Bazley against Temple for (Σ⁻, p̄, ⁹Be)

With rounded mass ratios and Coulomb forces alone, (Σ⁻, p̄, ⁹Be) has masses 5/4, 1 and 9 and charges −1, −1 and 4. In the 3D continuum (ħ = 1),
H = 0.4p₁² + p₂²/2 + p₃²/18 + 1/r₁₂ − 4/r₁₃ − 4/r₂₃.
E is the bottom of the spectrum at zero total momentum.

Final and intermediate bounds are rounded outwards (lower ones down, upper ones up), with the masses around a fixed centre rounded up. Gaps come from the printed bounds.

1. Bazley's projection. Since p₃² = (p₁ + p₂)² = p₁²/5 − p₂²/4 + (5/4)(0.8p₁ + p₂)², the kinetic energy is at least that of masses 1.22 and 1.03 around a fixed centre. Without 1/r₁₂ the ground state is exp(−4.88r₁₃ − 4.12r₂₃), at −9.76 − 8.24 = −18, and the next level is 6.18 higher. That alone gives E ≥ −18. The bare ground state has ⟨r₁₂⟩ = 3/9.76 + 3/8.24 − (3·4.88² + 7·4.88·4.12 + 3·4.12²)/(2·9³) ≤ 0.4910, so by Cauchy–Schwarz 1/r₁₂ is at least 1/0.4910 times its projector. That lifts this one state and leaves the next level where it is.
E ≥ −18 + min(1/0.4910, 6.18) = −7838/491 ≥ −15.964. It also shows that H's second level is at least −11.82.

2. Unscreened exponents. For ψ = exp(−4.39r₁₃ − 3.6r₂₃),
Hψ/ψ = −14381561/900000 − 1/(4500r₁₃) + 1/r₁₂ − 1.756·cos θ, with θ the angle at 3.
1/r₁₃ has mean and standard deviation 4.39, and 1/r₂₃ has 3.6; cos θ has mean 0 and variance 1/3. These are independent. Particle 2's cloud has the potential 1/r − (3.6 + 1/r)e^(−7.2r), and ⟨1/r₁₂²⟩ = ∫k dk/((1 + k²/77.0884)(1 + k²/51.84))².
⟨1/r₁₂⟩ = 4.39·3.6·(4.39² + 3·4.39·3.6 + 3.6²)/7.99³ ≈ 2.46763
⟨1/r₁₂²⟩ = 2·15.804²·32.2321/6.3121² − 8·15.804⁴·ln(4.39/3.6)/6.3121³ ≈ 10.4126, so Var(1/r₁₂) ≈ 4.3234
⟨1/(r₁₂r₁₃)⟩ = 4.39²·3.6·11.59/7.99² ≈ 12.5957, so their covariance is about 1.7628
⟨1/(r₁₂r₂₃)⟩ = 3.6²·4.39·12.38/7.99² ≈ 11.0331, so their covariance is about 2.1496
⟨cos θ/r₁₂⟩ = 15.804²/7.99³ ≈ 0.48966
H's mean is −14381561/900000 − (1/4500)·4.39 + 2.46763, between −13.513 and −13.512, so E ≤ −13.512. Its variance, about ((1/4500)·4.39)² + 1.756²/3 + 4.3234 − (1/2250)·1.7628 − 3.512·0.48966, is at most 3.631.
Temple's inequality, mean − variance/(second level − mean), gives E ≥ −13.513 − 3.631/(13.512 − 11.82) ≥ −15.659.

3. Screened exponents. For ψ = exp(−4.1r₁₃ − 3.2r₂₃),
Hψ/ψ = −120121/9000 − 119/(450r₁₃) − 4/(9r₂₃) + 1/r₁₂ − (328/225)·cos θ.
1/r₁₃ has mean and standard deviation 4.1, and 1/r₂₃ has 3.2.
⟨1/r₁₂⟩ = 4.1·3.2·(4.1² + 3·4.1·3.2 + 3.2²)/7.3³ ≈ 2.239746
⟨1/r₁₂²⟩ = 2·13.12²·27.05/6.57² − 8·13.12⁴·ln(4.1/3.2)/6.57³ ≈ 8.587476, so Var(1/r₁₂) ≈ 3.57101
⟨1/(r₁₂r₁₃)⟩ = 4.1²·3.2·10.5/7.3² ≈ 10.59891, so their covariance is about 1.41595
⟨1/(r₁₂r₂₃)⟩ = 3.2²·4.1·11.4/7.3² ≈ 8.981377, so their covariance is about 1.81419
⟨cos θ/r₁₂⟩ = 13.12²/7.3³ ≈ 0.442486
H's mean is −120121/9000 − (119/450)·4.1 − (4/9)·3.2 + 2.239746, between −13.614 and −13.613, so E ≤ −13.613. Its variance, about ((119/450)·4.1)² + ((4/9)·3.2)² + (328/225)²/3 + 3.57101 − (119/225)·1.41595 − (8/9)·1.81419 − (656/225)·0.442486, is at most 3.827.
Temple's inequality gives E ≥ −13.614 − 3.827/(13.613 − 11.82) ≥ −15.749.

4. Retuned exponents, aimed at Temple's bound. For ψ = exp(−4.28r₁₃ − 3.4r₂₃),
Hψ/ψ = −830659/56250 − 113/(1125r₁₃) − 2/(9r₂₃) + 1/r₁₂ − (1819/1125)·cos θ.
1/r₁₃ has mean and standard deviation 4.28, and 1/r₂₃ has 3.4.
⟨1/r₁₂⟩ = 4.28·3.4·(4.28² + 3·4.28·3.4 + 3.4²)/7.68³ ≈ 2.36227
⟨1/r₁₂²⟩ = 2·14.552²·29.8784/6.7584² − 8·14.552⁴·ln(4.28/3.4)/6.7584³ ≈ 9.54877, so Var(1/r₁₂) ≈ 3.9685
⟨1/(r₁₂r₁₃)⟩ = 4.28²·3.4·11.08/7.68² ≈ 11.6999, so their covariance is about 1.5894
⟨1/(r₁₂r₂₃)⟩ = 3.4²·4.28·11.96/7.68² ≈ 10.0325, so their covariance is about 2.0008
⟨cos θ/r₁₂⟩ = 14.552²/7.68³ ≈ 0.46748
H's mean is −830659/56250 − (113/1125)·4.28 − (2/9)·3.4 + 2.36227, between −13.591 and −13.590, so E ≤ −13.590. Its variance, about ((113/1125)·4.28)² + ((2/9)·3.4)² + (1819/1125)²/3 + 3.9685 − (226/1125)·1.5894 − (4/9)·2.0008 − (3638/1125)·0.46748, is at most 2.876.
Temple's inequality gives E ≥ −13.591 − 2.876/(13.590 − 11.82) ≥ −15.216.

Result: −15.216 ≤ E ≤ −13.613. Relative to the trial state's total binding, 13.613, the gaps are 32.2% (no repulsion), 17.3% (Bazley), 15.0% (Temple, unscreened exponents), 15.7% (Temple, screened exponents) and 11.8% (Temple, retuned exponents). A large basis gives −13.655 (uncertified), 1.561 above the lower bound and 0.042 below the upper. By Eckart's inequality, the ground state's weight in exp(−4.1r₁₃ − 3.2r₂₃) is at least (13.613 − 11.82)/(15.216 − 11.82) ≥ 0.52.